Replacing the long-range repulsion in a 12-dot piece of the triangular lattice by a short-range lower bound

The dots, with one orbital each, lie on a triangular grid:

   1       2
 3   4   5   6
       7   8   9
10  11  12

The 19 nearest-neighbour bonds are 3–4–5–6, 7–8–9, 10–11–12, 1–3, 1–4, 2–5, 2–6, 4–7, 5–7, 5–8, 6–8, 6–9, 7–11, 7–12 and 8–12. The Hamiltonian is H = −t Σ hᵢⱼ + U Σ nᵢ↑nᵢ↓ + Σ Vᵢⱼnᵢnⱼ, where hᵢⱼ = Σσ (c†ᵢσ cⱼσ + h.c.) hops along a bond. Here t = 1 and U = 4, so energies are in units of t. The last sum has each pair of dots once. At r spacings apart, Vᵢⱼ is 1.6/r rounded to 0.01.

E₀ is the lowest energy of this finite extended Hubbard model with four electrons. How much of the repulsion can a short-range model keep, while staying below it as an operator?

Bounds are rounded outwards (lower ones down, upper ones up), and the uniform repulsion W is rounded down. Errors come from the printed numbers.

Up to one-body terms the repulsion is ½Σᵢⱼ Vᵢⱼnᵢnⱼ, with Vᵢᵢ = U. Some of its rows are:
dot 1: 4.00, 0.80, 1.60, 1.60, 0.92, 0.60, 0.80, 0.60, 0.46, 0.60, 0.60, 0.53
dot 2: 0.80, 4.00, 0.60, 0.92, 1.60, 1.60, 0.80, 0.92, 0.80, 0.44, 0.53, 0.60
dot 3: 1.60, 0.60, 4.00, 1.60, 0.80, 0.53, 0.92, 0.60, 0.44, 0.92, 0.80, 0.60
dot 4: 1.60, 0.92, 1.60, 4.00, 1.60, 0.80, 1.60, 0.92, 0.60, 0.80, 0.92, 0.80
dot 5: 0.92, 1.60, 0.80, 1.60, 4.00, 1.60, 1.60, 1.60, 0.92, 0.60, 0.80, 0.92
dot 6: 0.60, 1.60, 0.53, 0.80, 1.60, 4.00, 0.92, 1.60, 1.60, 0.46, 0.60, 0.80

Put xᵢ = nᵢ − ρᵢ, with ρ = (0.41, 0.23, 0.36, 0.3, 0.35, 0.44, 0.31, 0.39, 0.25, 0.25, 0.43, 0.28) rounded from the density of H's numerical ground state and adjusted so that Σxᵢ = 0; all eigenvalues below are on such neutral vectors. If V − W is positive semidefinite on them, dropping ½x·(V − W)x can only lower the energy. This is Onsager's argument, and it leaves the repulsion W and a one-body potential. The simpler model's ground state, tried in the full H, also gives an upper bound. A uniform on-site W can be as large as V's least eigenvalue, 1.764, whose charge pattern is (0.11, −0.18, 0.09, −0.42, 0.36, 0.08, 0.34, −0.57, 0.16, 0.11, −0.32, 0.24). With W = 1.76, the dropped term's mean in H's numerical ground state is spread over V's eigenvectors as follows.

eigenvalue v | ⟨x²⟩ along it | ½(v − 1.76)⟨x²⟩
1.764 | 0.3412 | 0.001
1.900 | 0.3449 | 0.024
1.989 | 0.3096 | 0.035
2.118 | 0.3360 | 0.060
2.311 | 0.3255 | 0.090
2.359 | 0.3516 | 0.105
2.767 | 0.2630 | 0.132
3.500 | 0.1976 | 0.172
3.705 | 0.2130 | 0.207
5.133 | 0.0965 | 0.163
5.722 | 0.0896 | 0.177

A small semidefinite program then chooses, for each of two ranges, a W that is positive semidefinite on neutral vectors and makes that mean nearly least, and V − W ⪰ 0 is checked exactly after rounding. The table has each entry where some W isn't 0.

dot or pair | V | W on-site | W up to one bond
1 | 4.00 | 2.24 | 3.08
2 | 4.00 | 2.11 | 2.75
3 | 4.00 | 2.24 | 2.81
4 | 4.00 | 1.72 | 2.75
5 | 4.00 | 1.77 | 2.71
6 | 4.00 | 1.82 | 3.12
7 | 4.00 | 1.95 | 2.69
8 | 4.00 | 1.50 | 2.75
9 | 4.00 | 2.37 | 3.07
10 | 4.00 | 2.47 | 3.00
11 | 4.00 | 1.49 | 2.94
12 | 4.00 | 2.22 | 2.59
1–3 | 1.60 | 0 | 0.72
1–4 | 1.60 | 0 | 0.60
2–5 | 1.60 | 0 | 0.46
2–6 | 1.60 | 0 | 0.69
3–4 | 1.60 | 0 | 0.56
4–5 | 1.60 | 0 | 0.49
4–7 | 1.60 | 0 | 0.49
5–6 | 1.60 | 0 | 0.57
5–7 | 1.60 | 0 | 0.51
5–8 | 1.60 | 0 | 0.47
6–8 | 1.60 | 0 | 0.64
6–9 | 1.60 | 0 | 0.82
7–8 | 1.60 | 0 | 0.47
7–11 | 1.60 | 0 | 0.51
7–12 | 1.60 | 0 | 0.43
8–9 | 1.60 | 0 | 0.65
8–12 | 1.60 | 0 | 0.48
10–11 | 1.60 | 0 | 0.73
11–12 | 1.60 | 0 | 0.54

Each interacting model's energy is certified by Cholesky factorization in every spin sector, in about 3.2 s. The best determinant found, with Sᶻ = 1, gives −5.322, which is 0.144 above the last row's upper bound. Errors are measured from that bound, as shares of this correlation energy.

W | largest eigenvalue of V − W | dropped term's mean in H's state | Σ⟨nᵢ↑nᵢ↓⟩ in the simpler model | E₀ ≥ | E₀ ≤ | lower bound's error
none (Hartree) | 5.72 | 3.691 | 0.40 | −9.471 | −4.636 | 2781%
uniform on-site | 3.96 | 1.166 | 0.16 | −6.695 | −5.396 | 853%
on-site | 3.72 | 0.886 | 0.16 | −6.404 | −5.407 | 651%
up to one bond | 1.50 | 0.273 | 0.13 | −5.747 | −5.458 | 195%
all of V | 0.00 | 0.000 | 0.13 | −5.467 | −5.466 | –

Cutting V off in the fluctuations x, while keeping the one-body potential, isn't safe. Taking U alone or U and the bonds' Vᵢⱼ as W leaves least eigenvalues of −2.24 and −2.22 in V − W, and gives energies of about −3.474 and −5.279, both above E₀.